A sum of squares for a multi-spin Ising model in a transverse field on an infinite chain of period two

Each site has a spin ½ with Pauli matrices X, Y, Z, and a string is a product of these. H is the sum of h over all shifts of the site numbers by multiples of 2. Enclose the ground-state energy per cell, e₀, for
  (a) h = Z₁Z₂Z₃ − 3Z₂Z₃Z₄ − 3X₁ − 4X₂
  (b) h = −Z₁Z₂Z₃ − 2Z₂Z₃Z₄ − 2X₁ − X₂

Bounds are rounded outwards (lower ones down, upper ones up). Unless stated otherwise, percentages come from the rounded numbers as printed.

(a) Giving each term its own lowest eigenvalue, e₀ ≥ −11. The aim is to write the energy as a constant plus squares A†A, whose means cannot be negative. H is unchanged by shifts. Average the ground state over them, and write ≃ between operators that then have equal means. In A†A, two strings with real coefficients leave a cross term only if they commute, and a relative factor i reverses that. Take
  A₁ = 9 − 3Z₂Z₃Z₄ − 2Z₄Z₅Z₆ − 8X₄
    A₁² = 158 − 54Z₂Z₃Z₄ − 36Z₄Z₅Z₆ − 144X₄ + 12Z₂Z₃Z₅Z₆ ≃ 158 − 90Z₂Z₃Z₄ − 144X₂ + 12Z₂Z₃Z₅Z₆
  A₂ = 9 + 4Z₁Z₂Z₃ − Z₂Z₃Z₄ − 8X₃ − iY₁Z₂Z₃ + iZ₃Z₄Y₅
    A₂†A₂ = 164 + 72Z₁Z₂Z₃ − 18Z₂Z₃Z₄ − 144X₃ − 8Z₁Z₄ − 8X₁ + 16Y₁Z₂Y₃ − 16Y₃Z₄Y₅ − 2Y₁Z₂Z₄Y₅ ≃ 164 + 72Z₁Z₂Z₃ − 18Z₂Z₃Z₄ − 152X₁ − 8Z₁Z₄ − 2Y₁Z₂Z₄Y₅
  A₃ = 6 − 2Z₄Z₅Z₆ − 5X₅ − 2Z₂Z₃Z₅Z₆
    A₃² = 69 − 24Z₄Z₅Z₆ − 60X₅ − 24Z₂Z₃Z₅Z₆ + 8Z₂Z₃Z₄ ≃ 69 − 16Z₂Z₃Z₄ − 60X₁ − 24Z₂Z₃Z₅Z₆
Let W = 2A₁² + A₂†A₂ + A₃², and compare it with the energy term by term:
operator | coefficient in W | in 72h
Z₁Z₂Z₃ | 72 | 72
Z₂Z₃Z₄ | 2·(−90) − 18 − 16 = −214 | −216
X₁ | −152 − 60 = −212 | −216
X₂ | 2·(−144) = −288 | −288
Z₂Z₃Z₅Z₆ | 2·12 − 24 = 0 | 0
Z₁Z₄ | −8 | 0
Y₁Z₂Z₄Y₅ | −2 | 0
1 | 2·158 + 164 + 69 = 549 | 0
So 72h ≃ W − 549 − 2Z₂Z₃Z₄ − 4X₁ + 8Z₁Z₄ + 2Y₁Z₂Z₄Y₅. As ⟨W⟩ ≥ 0 and no string's mean exceeds 1 in size, e₀ ≥ (−549 − 2 − 4 − 8 − 2)/72 = −565/72 ≥ −7.8473.

For an upper bound, start from the state with X₁ = X₂ = 1, repeated every two sites. With c = cos θ and s = sin θ, U = exp(iθG/2) has U†PU = cP + i·sPG if P anticommutes with G. Apply U, with all its repeats, for
  G = Z₂Y₃Z₄, c₁ = 24/25, s₁ = 7/25
Only products of the fixed strings have nonzero means in the starting state, so ⟨Z₁Z₂Z₃⟩ = 0, ⟨Z₂Z₃Z₄⟩ = s₁ = 7/25, ⟨X₁⟩ = c₁ = 24/25, ⟨X₂⟩ = c₁² = 576/625. This gives ⟨h⟩ = −3·(7/25) − 3·(24/25) − 4·(576/625) = −7.4064.

Hence −7.8473 ≤ e₀ ≤ −7.4064, a gap of 6.0% of the trial energy's depth below the spectrum's mean (at 0). A ring of 12 sites gives −7.469 (uncertified). Of the unrounded lower bound's slack in that ring, in shares rounded to add up, the squares in turn hold 14%, 26%, 19%, and the leftover terms 41%.

(b) Term by term, e₀ ≥ −6. Average as before. Take
  A₁ = Z₂Z₃Z₄ − Z₃Z₄Z₅ − iZ₂Y₃Z₄ + iY₃Z₄Z₅
    A₁†A₁ = 4 − 4Z₂Z₅ − 4X₃ + 4Z₂X₃Z₅ ≃ 4 − 4Z₂Z₅ − 4X₁ + 4Z₂X₃Z₅
  A₂ = 6 − 4Z₂Z₃Z₄ − 2Z₃Z₄Z₅ − 2X₃ − 2X₄ + iZ₂Y₃Z₄
    A₂†A₂ = 65 − 44Z₂Z₃Z₄ − 24Z₃Z₄Z₅ − 32X₃ − 24X₄ + 16Z₂Z₅ − 4Z₂X₃Z₅ + 8X₃X₄ − 4Z₂Y₃Y₄ ≃ 65 − 44Z₂Z₃Z₄ − 24Z₁Z₂Z₃ − 32X₁ − 24X₂ + 16Z₂Z₅ − 4Z₂X₃Z₅ + 8X₁X₂ − 4Z₂Y₃Y₄
  A₃ = 3 − 2X₅ − iZ₄Z₅Y₆ − 2Z₂Z₅
    A₃†A₃ = 18 − 12X₅ − 12Z₂Z₅ + 4Z₄Y₅Y₆ ≃ 18 − 12X₁ − 12Z₂Z₅ + 4Z₂Y₃Y₄
  A₄ = 2X₁ − 2X₂ − iY₂Z₃Z₄
    A₄†A₄ = 9 − 8X₁X₂ − 4Z₂Z₃Z₄
Let W = A₁†A₁ + A₂†A₂ + A₃†A₃ + A₄†A₄:
operator | in W | in 24h
Z₁Z₂Z₃ | −24 | −24
Z₂Z₃Z₄ | −44 − 4 = −48 | −48
X₁ | −4 − 32 − 12 = −48 | −48
X₂ | −24 | −24
Z₂Z₅ | −4 + 16 − 12 = 0 | 0
Z₂X₃Z₅ | 4 − 4 = 0 | 0
X₁X₂ | 8 − 8 = 0 | 0
Z₂Y₃Y₄ | −4 + 4 = 0 | 0
1 | 4 + 65 + 18 + 9 = 96 | 0
So 24h ≃ W − 96. As ⟨W⟩ ≥ 0, e₀ ≥ −4.

For an upper bound, take the state (unnormalized, with Z = 1 on ↑), repeated every two sites:
  7|↑↑⟩ + |↑↓⟩ + 2|↓↑⟩ + |↓↓⟩ on sites 1 and 2, with ⟨X₁⟩ = 6/11, ⟨Z₁⟩ = ⟨Z₁Z₂⟩ = 9/11, ⟨X₂⟩ = 18/55, ⟨Z₂⟩ = 51/55
A term's mean is the product of its parts' means in the blocks. This gives ⟨h⟩ = −(9/11)·(9/11) − 2·(51/55)·(9/11) − 2·(6/11) − 18/55 = −2181/605 ≤ −3.6049.

Hence −4 ≤ e₀ ≤ −3.6049, a gap of 11% of the trial energy's depth below the spectrum's mean (at 0). A ring of 12 sites gives −3.700. The squares hold 3%, 36%, 34%, 27%.